Counting the bound states of the Pöschl–Teller well

In the continuum in three dimensions, H = −∇² + V(r) (ħ = 1, mass ½), with V(r) = −250 sech²(r). For E = 0, −50 and −100, limit the number N(ℓ) of levels below E with angular momentum ℓ, and the total Σ(2ℓ + 1)N(ℓ).

Limits and their constants are rounded outwards to the digits shown (lower ones down, upper ones up), before being turned into whole counts. The tables' limits and the percentages come from the printed numbers.

In t = ln r, N(ℓ) counts the levels of −d²/dt² − q below −λ², where λ = ℓ + ½ and q = r²(E − V). At E = 0, q = 250r² sech²(r), which peaks at r ≈ 1.2. As q ≤ 109.81 ≤ 10.5², only ℓ ≤ 9 can count (Hardy). Each nodal interval needs its own share of ∫q₊^p dt, where q₊ = max(q, 0) (Bargmann for p = 1, otherwise Glaser–Martin–Grosse–Thirring):
∫q₊ dt ≈ 173.29, times 1/2, gives N ≤ 86.65/λ
∫q₊² dt ≈ 13025, times 3/16, gives N ≤ 2443/λ³
∫q₊⁴ dt ≈ 1.0922×10⁸, times 945/8192, gives N ≤ 12600000/λ⁷
∫√q₊ dt ≈ 24.836, times 2/π, gives N ≤ 15.82, as V is monotonic (Calogero–Cohn)
Solvable wells in t, with y ∝ r^b, give both limits. Morse's c + A(2y − y²) has ⌈(√A − √(λ² − c))/|b| − ½⌉ levels. Pöschl and Teller's c + Ay/(1 + y)² has ⌈(√(A + b²/4) − 2√(λ² − c))/b − ½⌉ levels. A negative count means none. Interval arithmetic proves:
(a) Aimed at ℓ = 6, y = √(r/1.2) allows q ≥ −356.83 + 460(2y − y²), so N ≥ ⌈42.395 − 2√(λ² + 356.83)⌉.
(b) Aimed at ℓ = 0, y = (r/0.99)^(5/2) allows q ≥ −6.28 + 400y/(1 + y)², so N ≥ ⌈7.515 − 4√(λ² + 6.28)/5⌉.
(c) Aimed at ℓ = 6, y = (r/1.2)^(5/2) allows q ≤ 15.05 + 384y/(1 + y)², so N ≤ ⌈7.355 − 4√(λ² − 15.05)/5⌉ for λ² > 15.05.
(d) Aimed at ℓ = 0, y = (r/1.2)² allows q ≤ 440y/(1 + y)², so N ≤ ⌈10.000 − λ⌉.
The table has the three integral limits that depend on λ, which are to be rounded down, and the lettered ones, which are to be rounded up. Then come the range that all the limits prove, Calogero and Cohn's included, and the true N from a validated node count.
ℓ | p=1 | p=2 | p=4 | (a) | (b) | (c) | (d) | proved | N
0 | 173.3 | 19600 | 1620000000 | 4.60 | 5.47 | none | 9.50 | 6–10 | 8
1 | 57.8 | 724 | 738000 | 4.49 | 5.17 | none | 8.50 | 6–9 | 7
2 | 34.7 | 157 | 20700 | 4.28 | 4.68 | none | 7.50 | 5–8 | 6
3 | 24.8 | 56.98 | 1960 | 3.97 | 4.07 | none | 6.50 | 5–7 | 6
4 | 19.3 | 26.9 | 338 | 3.55 | 3.39 | 5.54 | 5.50 | 4–6 | 5
5 | 15.8 | 14.7 | 82.8 | 3.04 | 2.67 | 4.24 | 4.50 | 4–5 | 4
6 | 13.4 | 8.90 | 25.8 | 2.44 | 1.94 | 3.19 | 3.50 | 3–4 | 3
7 | 11.6 | 5.80 | 9.44 | 1.74 | 1.18 | 2.23 | 2.50 | 2–3 | 2
8 | 10.2 | 3.98 | 3.94 | 0.96 | 0.42 | 1.31 | 1.50 | 1–2 | 2
9 | 9.13 | 2.85 | 1.81 | 0.10 | −0.35 | 0.42 | 0.50 | 1 | 1
The total, 312, is bracketed by 6 + 18 + 25 + 35 + 36 + 44 + 39 + 30 + 17 + 19 = 269 and 10 + 27 + 40 + 49 + 54 + 55 + 52 + 45 + 34 + 19 = 385. For ℓ ≤ 9, Bargmann alone allows 1693, and all the integrals 778. Numerically, as λ rises from ½, N drops at λ ≈ 0.741, 2.189, 3.566, 4.892, 6.181, 7.440, 8.676 and 9.891. These have Σλ ≈ 43.576 and Σλ³ ≈ 2442.0, which are 50% and 99.96% of their Lieb–Thirring limits, 86.65 and 2443.

At E = −50, q = 50r²(5 sech²(r) − 1), which peaks at r ≈ 0.87 and vanishes at 1.44. As q ≤ 58.3 ≤ 8.5², only ℓ ≤ 7 can count. The integrals are about 69.525, 2788.1, 6629870 and 13.729, so N ≤ 34.77/λ, 522.8/λ³, 764800/λ⁷ and 8.75.
(a) Aimed at ℓ = 5, y = (r/0.87)^(5/4) allows q ≥ −28.1 + 86(2y − y²), so N ≥ ⌈6.918 − 4√(λ² + 28.1)/5⌉.
(b) Aimed at ℓ = 0, y = (r/0.87)^(3/2) allows q ≥ −3.8 + 54(2y − y²), so N ≥ ⌈4.398 − 2√(λ² + 3.8)/3⌉.
(c) Aimed at ℓ = 5, y = (r/0.82)⁴ allows q ≤ 18.46 + 172y/(1 + y)², so N ≤ ⌈2.817 − √(λ² − 18.46)/2⌉ for λ² > 18.46.
(d) Aimed at ℓ = 0, y = (r/0.72)^(5/2) allows q ≤ 0.21 + 264y/(1 + y)², so N ≤ ⌈6.019 − 4√(λ² − 0.21)/5⌉.
ℓ | p=1 | p=2 | p=4 | (a) | (b) | (c) | (d) | proved | N
0 | 69.6 | 4190 | 97900000 | 2.65 | 3.05 | none | 5.86 | 4–6 | 4
1 | 23.2 | 155 | 44800 | 2.51 | 2.75 | none | 4.88 | 3–5 | 4
2 | 13.91 | 33.5 | 1260 | 2.22 | 2.28 | none | 4.06 | 3–5 | 3
3 | 9.94 | 12.2 | 119 | 1.83 | 1.72 | none | 3.25 | 2–4 | 3
4 | 7.73 | 5.74 | 20.5 | 1.35 | 1.12 | 2.15 | 2.44 | 2–3 | 2
5 | 6.33 | 3.15 | 5.03 | 0.80 | 0.50 | 1.11 | 1.64 | 1–2 | 1
6 | 5.35 | 1.91 | 1.57 | 0.20 | −0.13 | 0.38 | 0.84 | 1 | 1
7 | 4.64 | 1.24 | 0.58 | −0.43 | −0.77 | −0.25 | 0.04 | 0 | 0
The total, 94, is bracketed by 4 + 9 + 15 + 14 + 18 + 11 + 13 = 84 and 6 + 15 + 25 + 28 + 27 + 22 + 13 = 136.

At E = −100, q = 50r²(5 sech²(r) − 2), which peaks at r ≈ 0.67 and vanishes at 1.03. As q ≤ 28.94 ≤ 5.5², only ℓ ≤ 4 can count. The integrals are about 32.033, 629.78, 366030 and 9.1285, so N ≤ 16.02/λ, 118.1/λ³, 42230/λ⁷ and 5.82.
(a) Aimed at ℓ = 3, y = (r/0.67)^(3/2) allows q ≥ −6.62 + 35(2y − y²), so N ≥ ⌈3.444 − 2√(λ² + 6.62)/3⌉.
(b) Aimed at ℓ = 0, y = (r/0.67)² allows q ≥ −0.07 + 29(2y − y²), so N ≥ ⌈2.192 − √(λ² + 0.07)/2⌉.
(c) Aimed at ℓ = 3, y = (r/0.62)⁴ allows q ≤ 6.98 + 96y/(1 + y)², so N ≤ ⌈2.000 − √(λ² − 6.98)/2⌉ for λ² > 6.98.
(d) Aimed at ℓ = 0, y = (r/0.57)^(5/2) allows q ≤ 0.1 + 124y/(1 + y)², so N ≤ ⌈3.983 − 4√(λ² − 0.1)/5⌉.
ℓ | p=1 | p=2 | p=4 | (a) | (b) | (c) | (d) | proved | N
0 | 32.1 | 945 | 5410000 | 1.69 | 1.90 | none | 3.68 | 2–4 | 3
1 | 10.7 | 34.993 | 2480 | 1.45 | 1.43 | none | 2.81 | 2–3 | 2
2 | 6.41 | 7.56 | 69.2 | 1.05 | 0.93 | none | 1.9991 | 2 | 2
3 | 4.58 | 2.76 | 6.57 | 0.54 | 0.43 | 0.86 | 1.20 | 1 | 1
4 | 3.56 | 1.30 | 1.14 | −0.02 | −0.07 | 0.18 | 0.40 | 0–1 | 1
The total, 35, is bracketed by 2 + 6 + 10 + 7 = 25 and 4 + 9 + 10 + 7 + 9 = 39.